Grand potential of free fermions on the stacked honeycomb lattice with two types of bond at T = 1

The infinite stacked honeycomb lattice has sites A and B in each cell (r₁,r₂,r₃). With a bare letter meaning cell 0, the bonds of type 1 are the translates of A–A(0,0,1), A–B, A–B(−1,0,0) and B–B(0,0,1); those of type 2 are the translates of A–B(0,−1,0). Spinless fermions hop with the one-particle matrix h, whose elements are −2 on type 1 and −1 on type 2, with site energies 2 on A and 0 on B measured from the chemical potential. With Boltzmann's constant 1, bound W = 1/2 − T ln 2 − Ω, where Ω is the grand potential per site.

Bounds are rounded outwards (lower ones down, upper ones up), and the gaps between them come from the printed numbers. The factor by which the site weights grow is rounded up to a multiple of 1/2.

Over h's eigenvalues ε, Ω = ⟨ε⟩/2 − T⟨ln 2cosh(ε/2T)⟩. So W is the mean of g(x) = ln cosh((1/2)√x) over the spectrum of x = h². As a sum of T ln(1 + x/ν²) over Matsubara frequencies ν, g has derivatives of alternating sign. The absolute entries of h map the site weights (5, 4) to (50, 41), at most 21/2 times as much, so x ≤ 441/4.

Summing the squares in a row of hᵏ gives the diagonal of h²ᵏ.
At A, h²: 5×2² + 1² = 21; h⁴: 21² + 6×8² + 8×4² + 5×2² = 973; h⁶: 2×102² + 92² + 2×84² + 45² + 14×24² + 2×16² + 12×12² + 11×8² + 2×4² + 2×2² = 56457; h⁸: 973² + 2×544² + 4×480² + 2×376² + 4×320² + 2×264² + 5×172² + 4×128² + 8×96² + 24×64² + 10×48² + 11×32² + 14×16² + 4×8² + 4×4² = 3715641.
At B, h²: 4×2² + 1² = 17; h⁴: 17² + 4×8² + 8×4² + 5×2² = 693; h⁶: 2×84² + 2×78² + 45² + 12×24² + 18² + 12×12² + 9×8² + 6×4² + 2×2² = 37949; h⁸: 693² + 4×480² + 2×320² + 2×288² + 2×280² + 2×264² + 172² + 4×156² + 2×144² + 8×96² + 18×64² + 10×48² + 19×32² + 14×16² + 4×8² + 4×4² = 2430985.

For k = 0, 1, …, the moments mₖ = ⟨xᵏ⟩ begin 1, 19, 833, 47203, 3073313, 219114899, 16652341409, 1326019414179. The means of (441/4 − x)xᵏ begin 365/4, 5047/4, 178541/4, 8523271/4, 478871437/4, 30020304823/4.

A Gauss, Radau or Lobatto rule replaces the spectrum by a few weighted nodes with the same moments up to order K, fixing none, one or both ends of x's range as nodes. The others are the roots of a polynomial that is orthogonal under the weight which vanishes at those ends. The rule integrates a Hermite interpolant of g, whose remainder has one sign, so rules with a node at 0 give lower bounds and the others upper bounds.
K = 1: Lobatto gives (365/441) g(0) + (76/441) g(441/4), so W ≥ 0.785.
   Gauss gives g(19), so W ≤ 1.500.
K = 2: Radau gives (472/833) g(0) + (361/833) g(833/19), so W ≥ 1.134.
   Radau gives 0.946355 g(5047/365) + 0.053645 g(441/4) ≈ 1.1263 + 0.2445, so W ≤ 1.371.
K = 3: Lobatto gives 0.50415 g(0) + 0.47636 g(35.376) + 0.019487 g(441/4) ≈ 0 + 1.0877 + 0.0888, so W ≥ 1.176.
   Gauss, from the roots of 59x² − 3922x + 25371, gives 0.7741 g(7.262) + 0.2259 g(59.21) ≈ 0.557 + 0.713, so W ≤ 1.270.
K = 4: Radau, from the roots of 8457x² − 794702x + 13831105, gives 0.4176 g(0) + 0.4660 g(23.07) + 0.1164 g(70.90) ≈ 0 + 0.800 + 0.409, so W ≥ 1.209.
   Radau, from the roots of x² − 55.6716x + 280.640, gives 0.71074 g(5.6054) + 0.2804 g(50.07) + 0.008873 g(441/4) ≈ 0.4124 + 0.7979 + 0.0404, so W ≤ 1.251.
K = 5: Lobatto, from the roots of x² − 80.35063x + 1153.678, gives 0.3815 g(0) + 0.45057 g(18.719) + 0.163446 g(61.6317) + 0.004465 g(441/4) ≈ 0 + 0.66831 + 0.52834 + 0.02035, so W ≥ 1.217.
   Gauss, from the roots of 270771x³ − 32372387x² + 903378913x − 2979204489, gives 0.6192 g(3.798) + 0.31705 g(36.59) + 0.063761 g(79.17) ≈ 0.257 + 0.740 + 0.239, so W ≤ 1.236.

Gaps are relative to the last row's midpoint, W ≈ 1.23, and some odd K are skipped.
K | W ≥ | W ≤ | gap/W
6 | 1.2234 | 1.2324 | 0.73%
7 | 1.2251 | 1.2294 | 0.35%
8 | 1.2265 | 1.2286 | 0.17%
10 | 1.22722 | 1.22774 | 0.042%
12 | 1.22740 | 1.22754 | 0.011%
14 | 1.227447 | 1.227481 | 0.0028%
These rules and 14 exact moments took 0.2 s. The high-temperature series begins with about 2.375 − 4.339 + 16.39 − 80.99 ≈ −66.56, with growing terms. Over a range of T, K = 8 gives:
T | W ≥ | W ≤
4 | 0.538305 | 0.538306
2 | 0.887335 | 0.887354
1 | 1.2265 | 1.2286
1/2 | 1.458 | 1.481
1/4 | 1.584 | 1.641

Now reverse the hopping's sign on the B–B(0,0,1) bonds.
At A, h²: 5×2² + 1² = 21; h⁴: 21² + 2×8² + 6×4² + 5×2² = 685; h⁶: 92² + 2×66² + 2×52² + 29² + 2×24² + 2×16² + 23×8² + 14×4² + 2×2² = 26793.
At B, h²: 4×2² + 1² = 17; h⁴: 17² + 6×4² + 5×2² = 405; h⁶: 2×52² + 2×42² + 29² + 18² + 21×8² + 18×4² + 2×2² = 11741.
The moments become 1, 19, 545, 19267, 776801, 34271699, …, first differing at m₂. With the same K for both models, it takes K = 3 to prove that this lowers Ω, by W ≥ 1.339 against the old bound, W ≤ 1.270.